Bounds on the magnetization curve of the mixed-spin (1, 1/2) Heisenberg antiferromagnet on the pendant-spin hyperoctagon lattice, J = (1/2, 1)

Spins 1 (A sites) and 1/2 (B sites) sit on the infinite hyperoctagon lattice with one extra site hanging from every site. Its 3D cell has eight sites (A1 to A4, B1 to B4), and A3(0,1,0) is A3 shifted by (0,1,0) cells. Each cell's ten bonds form two symmetry classes:
class 1, J₁ = 1/2: A1–A2, A1–A3(0,1,0), A1–A4(−1,0,−1), A2–A3, A2–A4(−1,0,0), A3–A4 (making a connected net)
class 2, J₂ = 1: A1–B1, A2–B3, A3–B2, A4–B4 (to the pendant sites, making dimers)
H = Σ J Sᵢ·Sⱼ − h Σ Sᶻᵢ counts each bond once, with ħ = 1. Bound the ground-state energy per site e at every h ≥ 0, and the field h* at which all spins become polarized.

Decimal bounds and ranges are rounded outwards (lower ends down, upper ends up). Gaps come from the rounded bounds.

Let c₁, c₂ be the mean of ⟨S·S⟩ over each class, and m that of ⟨Sᶻ⟩, which by site letter is m = (1/2)m(A) + (1/2)m(B). Then e = (3/8)c₁ + (1/2)c₂ − hm. A piece with total spin T has Tᶻ ≤ T, so any rising line under its levels, plotted against T, is an operator inequality in Tᶻ. Averaged over the piece's symmetry copies, it holds for these means in any state. S₁, S₂, … are a piece's spins as listed, and a sum of spins shares its letter with its quantum number.

The bond A1–A2 has levels −2, −1, 1 at T = 0, 1, 2, so c₁ ≥ max[−2, 2m(A) − 2, 4m(A) − 3].
The bond B1–A1 has levels −1, 1/2 at T = 1/2, 3/2, so c₂ ≥ max[−1, (3/2)m(A) + (3/2)m(B) − 7/4].
(a) On the two-arm star {A1, B1, A2}, K = S₂+S₃ and T = S₁+K give S₁·K = (1/2)T(T+1) − (1/2)K(K+1) − 1. Its lowest level for each T is −5/2, −1, 3/2 at T = 1/2, 3/2, 5/2, and Tᶻ averages to 2m(A) + m(B). So
  c₁ + c₂ ≥ max[−5/2, 3m(A) + (3/2)m(B) − 13/4, 5m(A) + (5/2)m(B) − 19/4].
(b) On the four-arm star {A1, B1, A2, A3(0,1,0), A4(−1,0,−1)}, K = S₂+S₃+S₄+S₅ and T = S₁+K give S₁·K = (1/2)T(T+1) − (1/2)K(K+1) − 1. Its lowest level for each T is −5/2, −7/2, −9/2, −1, 7/2 at T = 1/2, 3/2, 5/2, 7/2, 9/2, and Tᶻ averages to 4m(A) + m(B). So
  3c₁ + c₂ ≥ max[−9/2, 14m(A) + (7/2)m(B) − 53/4, 18m(A) + (9/2)m(B) − 67/4].

Minimizing e under these, with c₁ ≤ 1, c₂ ≤ 1/2, |m(A)| ≤ 1 and |m(B)| ≤ 1/2, gives a broken line:
h | optimal c₁, c₂ | optimal m(A), m(B) | e ≥
0 to 9/8 | −7/6, −1 | 2/9, 5/18 | −15/16 − (1/4)h
9/8 to 21/8 | −5/4, −3/4 | 1/6, 1/2 | −27/32 − (1/3)h
21/8 to 33/8 | −3/4, −1/4 | 1/2, 1/2 | −13/32 − (1/2)h
above 33/8 | 1, 1/2 | 1, 1/2 | 5/8 − (3/4)h
As e is concave in h, and its slope is at least −3/4, only the corners need proof, each by a positive combination of the inequalities:
  h = 0: e = (3/8)c₂ + (1/8)(3c₁ + c₂) ≥ −3/8 − 9/16 = −15/16
  h = 9/8: e = (3/16)(2c₂ − 3m(A) − 3m(B)) + (1/8)(3c₁ + c₂) ≥ −21/32 − 9/16 = −39/32
  h = 21/8: e = (9/16)(−m(B)) + (1/16)(2c₂ − 3m(A) − 3m(B)) + (3/16)(2c₁ + 2c₂ − 6m(A) − 3m(B)) ≥ −9/32 − 7/32 − 39/32 = −55/32
  h = 33/8: e = (15/16)(−m(B)) + (1/16)(2c₂ − 3m(A) − 3m(B)) + (3/16)(2c₁ + 2c₂ − 10m(A) − 5m(B)) ≥ −15/32 − 7/32 − 57/32 = −79/32

Trial states give upper bounds. In the cone state the spins have azimuth 0° at A1, 180° at A2, 0° at A3, 180° at A4, 180° at B1, 180° at B2, 0° at B3, 0° at B4, advancing by 180°, 180° and 180° per cell along the axes, and one polar angle θ. So e ≤ −(5/8) sin²θ + (5/8) cos²θ − (3/4)h cos θ, which is least at cos θ = (3/10)h, up to 1.
State 1 has all spins up: c₁ = 1, c₂ = 1/2 and m = 3/4, so e ≤ 5/8 − (3/4)h.

The pieces are added one at a time below. Gaps are relative to 0.625, the size of the trial energy at h = 0. The last column is what the inequalities allow once e is at most the trial energy, before that is rounded.
h | e ≥ from bonds | with (a) | with (b) | e ≤ | gap | m over its saturated value
0 | −1.250 | −1.063 | −0.938 | −0.625 (cone) | 50% | ≤ 0.56
1 | −1.500 | −1.313 | −1.188 | −0.737 (cone) | 72% | ≤ 0.74
2 | −1.750 | −1.563 | −1.511 | −1.075 (cone) | 70% | 0.09 to 0.88
3 | −2.000 | −1.907 | −1.907 | −1.637 (cone) | 43% | 0.31 to 0.99
4 | −2.500 | −2.407 | −2.407 | −2.375 (state 1) | 5.1% | 0.63 to 1.00

Above h = 33/8 the lower bound equals the polarized state's energy, so h* ≤ 33/8. The cone is lower than that state up to h = 10/3. Small tilts εu, with u = 3, −3, 3, −3, −1, −1, 1, 1 on A1, A2, A3, A4, B1, B2, B3, B4 and reversed with each step along the first, second or third axis, do better. As Σ(uᵢ − uⱼ)² is 216 and 64 by class, they change a cell's energy by ε²/2 times hΣSᵢuᵢ² − ΣJSᵢSⱼ(uᵢ − uⱼ)² = 38h − 140, which is negative for h < 70/19. So 3.684 ≤ h* ≤ 4.125.